An electron around a charged core in a ring with a Neumann wall: local-energy bounds

In effective atomic units, H = −½∇² − 2/r acts in the 2D continuum region 1 < r < 3, with ∂ψ/∂r = 0 at r = 1 and ψ = 0 at r = 3. States go as e^(imφ). Bound E, the lowest level with m = −1, from both sides. Levels are counted within that sector.

Bounds, including intermediate ones, are rounded outwards (lower ones down, upper ones up). Gaps and shortfalls come from the printed numbers.

Since −2/r ≥ −2, and the lowest level without it is at least 0.6738, E ≥ −1.327.

Put r = 1 + 2x and write the radial function as f(x). On 0 < x < 1,
  Hf = [−(1 + 4x + 4x²)f″ − (2 + 4x)f′ − (12 + 32x)f]/(8 + 32x + 32x²).
The boundary conditions are f′(0) = 0 and f(1) = 0. If f > 0 inside, E lies between the extremes of the local energy e = Hf/f (Barta). For e to stay finite, f needs f″(1) = −(2/3)f′(1).

For f = a₀ + a₁x + a₂x² + a₃x³ that means a₁ = 0, a₀ + a₁ + a₂ + a₃ = 0 and a₁ + 5a₂ + 12a₃ = 0, so f = 7 − 12x² + 5x³ = (1 − x)(7 + 7x − 5x²). Then e = (−30 − 85x + 8x² + 80x³)/(28 + 140x + 204x² + 32x³ − 80x⁴), which is least at x = 0 and greatest at x = 1, so −15/14 ≤ E ≤ −1/12.

Degree 4 allows:
  f = (1 − x)(3 + 3x − 5x² + 2x³) = 3 − 8x² + 7x³ − 2x⁴,
  f′ = −16x + 21x² − 8x³,
  f″ = −16 + 42x − 24x²,
  (8 + 32x + 32x²)·Hf = −20 − 42x + 38x² + 32x³ − 72x⁴ + 64x⁵,
  e = (−10 − 31x − 12x² + 4x³ − 32x⁴)/(12 + 60x + 76x² − 24x³ − 48x⁴ + 32x⁵).
Expand both polynomials in x^j(1 − x)^(5 − j):
j | numerator | denominator | ratio
0 | −10 | 12 | −0.833
1 | −81 | 120 | −0.675
2 | −236 | 436 | −0.541
3 | −318 | 684 | −0.465
4 | −234 | 432 | −0.542
5 | −81 | 108 | −0.750
The denominators are positive, so f has no other zero and e is a weighted mean of the ratios. Rows 0 and 3, rounded outwards, prove −0.834 ≤ E ≤ −0.464.

Degree 7 does better:
  f = (1 − x)(83 + 83x − 209x² + 201x³ − 112x⁴ + 38x⁵ − 6x⁶) = 83 − 292x² + 410x³ − 313x⁴ + 150x⁵ − 44x⁶ + 6x⁷,
  f′ = −584x + 1230x² − 1252x³ + 750x⁴ − 264x⁵ + 42x⁶,
  f″ = −584 + 2460x − 3756x² + 3000x³ − 1320x⁴ + 252x⁵,
  (8 + 32x + 32x²)·Hf = −412 − 1612x − 368x² + 4192x³ − 1512x⁴ − 1228x⁵ + 972x⁶ + 160x⁷ − 192x⁸,
  e = (−103 − 506x − 598x² + 450x³ + 72x⁴ − 235x⁵ + 8x⁶ + 48x⁷)/(166 + 830x + 910x² − 606x³ − 288x⁴ + 788x⁵ − 604x⁶ + 256x⁷ − 48x⁸).
Expand both polynomials in x^j(1 − x)^(8 − j):
j | numerator | denominator | ratio
0 | −103 | 166 | −0.62048
1 | −1330 | 2158 | −0.61631
2 | −7024 | 11368 | −0.61787
3 | −19532 | 31580 | −0.61849
4 | −31568 | 51002 | −0.61896
5 | −30885 | 50122 | −0.61620
6 | −18245 | 29700 | −0.61431
7 | −6057 | 9828 | −0.61630
8 | −864 | 1404 | −0.61538
Rows 0 and 6, rounded outwards, prove −0.62049 ≤ E ≤ −0.61430.

The next level in the sector is Δ ≈ 2.63 higher. Polynomials fitted to flatten e about a numerical solution's energy, checked exactly, give:
degree | lower | upper | gap/Δ | seconds
5 | −0.656 | −0.592 | 0.024 | 0.007
7 | −0.6183 | −0.6172 | 4.2e-4 | 0.01
9 | −0.61781 | −0.61768 | 4.9e-5 | 0.01
11 | −0.617751 | −0.617734 | 6.5e-6 | 0.02
14 | −0.61774257 | −0.61774197 | 2.3e-7 | 0.02

At E ≈ −0.6177 the eigenfunction's series begins 1 − 3.53x² + 5.02x³ − 4.12x⁴ + 2.89x⁵, and f/83 begins 1 − 3.52x² + 4.94x³ − 3.77x⁴ + 1.81x⁵. The printed f of degree 7 has ⟨r⟩ ≈ 1.601, against 1.601 for the eigenfunction (both uncertified). Its bounds are 0.0024 Δ apart, while its mean energy is only 8.0e-8 Δ above E (from unrounded values). The comparison bound falls short of the best upper bound by 0.27 Δ (potential's minimum).

The sector's lowest level of H + g/r is concave in g, with slope ⟨1/r⟩. Local-energy bounds put it above −0.55148 at g = 0.1, above −0.68418 at g = −0.1 and below −0.61774 at g = 0. The two chords give 0.6626 ≤ ⟨1/r⟩ ≤ 0.6644.